Gap of a frustration-free condensate with 3 modes

N bosons with annihilators a, b, c have the Hamiltonian H/N, where H = B₁†B₁ + B₂†B₂ + B₃†B₃ and
B₁ = ac − 2bc
B₂ = ac − 2c²
B₃ = bc − c²
Bound the least nonzero level Δ as N → ∞.

All bounds are rounded outwards (lower ones down, upper ones up). The percentage width comes from the printed bounds.

H is a sum of positive terms hᵢⱼ, one for each pair of particles. On monomials in the creation operators it acts by differentiation, and is an integer matrix. Two particles: H = [[2,−2,−4], [−2,5,−2], [−2,−1,10]] on ac,bc,c²; and H = 0 on any other pair. So a pair term has norm 11.

Upper bounds. A condensate φ on which every B vanishes has zero energy. Move one boson to an eigenvector of the weighted sum of ∇B∇Bᵀ/|φ|². That state is an eigenstate of H/N up to an error of order 1/√N, so each nonzero eigenvalue x is at least Δ. A search for condensates with low x gave these examples. By amplitudes a:b:c,
1:0:0 has [[0,0,0], [0,0,0], [0,0,2]], x²(x − 2) = 0, so Δ ≤ 2.
0:1:0 has [[0,0,0], [0,0,0], [0,0,5]], x²(x − 5) = 0, so Δ ≤ 5.
2:1:0 has [[0,0,0], [0,0,0], [0,0,1]], x²(x − 1) = 0, so Δ ≤ 1.
2:1:1 has [[2,−2,−2], [−2,5,−1], [−2,−1,5]]/6, x(x − 1)² = 0, so Δ ≤ 1.

Lower bounds. H² sums products of pair terms that coincide (≥ 0), share one particle (T) or are disjoint (R ≥ 0). If T + tR ≥ κH for n particles and some fixed t, averaging over the n-subsets of N particles gives T + tR(n − 3)/(N − 3) ≥ κH(N − 2)/(n − 2). For large N the left side is at most H², so Δ ≥ κ/(n − 2). For n = 3, κ is the least generalized eigenvalue away from the zero mode. On the class of connected states on which H acts:
a²c,abc,ac²,b²c,bc²,c³: H = [[4,−2,−4,0,0,0], [−4,7,−2,−4,−4,0], [−4,−1,14,0,−4,−12], [0,−2,0,10,−2,0], [0,−2,−4,−2,20,−6], [0,0,−4,0,−2,30]], T = [[8,−8,−24,8,24,48], [−16,28,12,−40,−48,48], [−24,6,136,12,−88,−372], [8,−20,12,50,−30,12], [24,−24,−88,−30,268,−186], [16,8,−124,4,−62,630]], (κ − 6)(2κ² − 29κ + 7)(κ² − 22κ + 1) = 0, κ = 11 − 2√30
So Δ ≥ 0.0455.

Lower bounds on Δ as n grows. Knabe's version uses only the n-particle gap ε and the pair term's norm, and the other columns are κ/(n − 2):
n | largest matrix | gap ε of H ≥ | Knabe (ε − 11)/(n − 2) | t = 0 | t = 1 | t = 100 | seconds
3 | 6 | 6.36 | none | 0.0455 | 0.0455 | 0.0455 | 0.01
4 | 10 | 6.735 | none | 0.0455 | 0.0546 | 0.0891 | 0.01
5 | 15 | 7.123 | none | 0.0455 | 0.0637 | 0.132 | 0.02
7 | 28 | 7.942 | none | 0.0455 | 0.0819 | 0.217 | 0.02
10 | 55 | 9.279 | none | 0.0455 | 0.109 | 0.338 | 0.02
15 | 120 | 11.79 | 0.0607 | 0.0455 | 0.154 | 0.517 | 0.07
25 | 325 | 16.61 | 0.243 | 0.0455 | 0.244 | 0.766 | 0.7

So 0.766 ≤ Δ ≤ 1, a width of 23% of the upper bound. A worst state (uncertified) at n = 25, t = 100 has mean composition 71:18:11%, against 67:17:17% (100% in all before rounding) for the nearest tied best condensate above.